C–D stretches of 1,3-dioxetane, deuterated, with 4 quanta

In 1,3-dioxetane (SMILES C1OCO1), take 2 C–D bonds that share their C atom (with D in place of H), namely those of one CD₂ group, and no other motion. With Δrᵢ a bond's extension and Morse parameters a = 1.99 Å⁻¹, let xᵢ = aᵢΔrᵢ ∈ ℝ, pᵢ = −i∂/∂xᵢ and yᵢ = 1 − exp(−xᵢ). Masses, angles and B3LYP/def2-SVP force constants, rounded, give in cm⁻¹

H = 38.7(p₁² + p₂²) − 3.77p₁p₂ + 31500(y₁² + y₂²) + 1020y₁y₂.

With eigenvalues E₀ ≤ E₁ ≤ … counted by multiplicity, enclose the cluster E₁₀ to E₁₄, in which the bonds share 4 quanta. All claims are about this model, not about experiment.

Bounds, including derived ones and the highest Ritz value, are rounded outwards (lower ones down, upper ones up), and the fraction paid for each cross term is rounded up. Percentages come from the printed numbers.

Uncoupled, the Morse levels are 2208.212(v + ½) − 38.7(v + ½)². In products of those states the cluster's diagonal energies are 10250.5 for |40⟩, |04⟩; 10486.5 for |31⟩, |13⟩; 10565.1 for |22⟩. Moving one quantum gives elements such as ⟨40|H|31⟩ = −62.3 and ⟨31|H|22⟩ = −76.5; for harmonic bonds 1 and 2 with a single quantum it would be −1.885·28.53 + 510/28.53 = −35.9, where 28.53 is √(31500/38.7). The eigenvalues of this block are the usual local-mode estimate, and are not bounds.

To count levels, pay for each cross term out of its two squares (2|ab| ≤ a² + b²). That leaves 0.951 of the pᵢ² terms and 0.983 of the yᵢ² terms, so H is at least a sum of Morse oscillators with levels 2135.049(v + ½) − 36.8037(v + ½)². It gives E₁₀ ≥ 9920.7, which is 306 too low. But it has just 15 states with at most 4 quanta, and the lowest of the others, |05⟩, proves E₁₅ ≥ 11687.7.

That is 1041 above the highest Ritz value in those 15 products, 10646.29, so Temple's inequality, with that Ritz vector's variance, gives E₁₄ ≥ 10611.74. For the other levels it would divide by spacings inside the cluster. Lehmann's method needs only the outer gap: if (H − λ)(H − 11687.7) is negative on a j-dimensional space, then E_(15−j) > λ. The table gives the distance between Lehmann's and Ritz's bounds before rounding (but with their floating-point margins), for three levels and for the widest in the cluster, which is also given relative to the cluster's spread of 411.

quanta in the basis | functions | E₀ | E₁₀ | E₁₄ | widest | widest/spread | time
≤ 4 | 15 | 0.00017 | 16 | 34 | 34 | 8.3% | 20 ms
≤ 6 | 28 | 3.1×10⁻⁶ | 3.0 | 2.1 | 6.0 | 1.5% | 20 ms
≤ 8 | 45 | 3.7×10⁻⁷ | 0.045 | 0.072 | 0.076 | 0.018% | 30 ms
≤ 10 | 66 | 3.8×10⁻⁷ | 0.0016 | 0.0024 | 0.0028 | 0.00068% | 40 ms

The best enclosures are 2188.03404 ≤ E₀ ≤ 2188.03405 and the following. The last column is the Ritz state's weight on products with all quanta in one bond, uncertified.

level | enclosure | block's eigenvalue | which is | weight
E₁₀ | [10226.3517, 10226.3535] | 10231.70 | too high | 0.91
E₁₁ | [10229.9651, 10229.9672] | 10235.35 | too high | 0.94
E₁₂ | [10418.6604, 10418.6631] | 10424.47 | too high | 0.08
E₁₃ | [10499.5695, 10499.5724] | 10505.11 | too high | 0.06
E₁₄ | [10637.3433, 10637.3458] | 10642.55 | too high | 0.01

The same calculation encloses the lower clusters. The lowest 2 levels of a cluster span [68.132, 68.134] with 1 quantum, [39.798, 39.799] with 2, [15.413, 15.414] with 3 and [3.6116, 3.6155] with 4. So for these C–D bonds the span provably shrinks from 1 to 4 quanta.

Gaps and ratios use the printed bounds unless stated. Intermediate decimals and uncertified values are each rounded from full precision.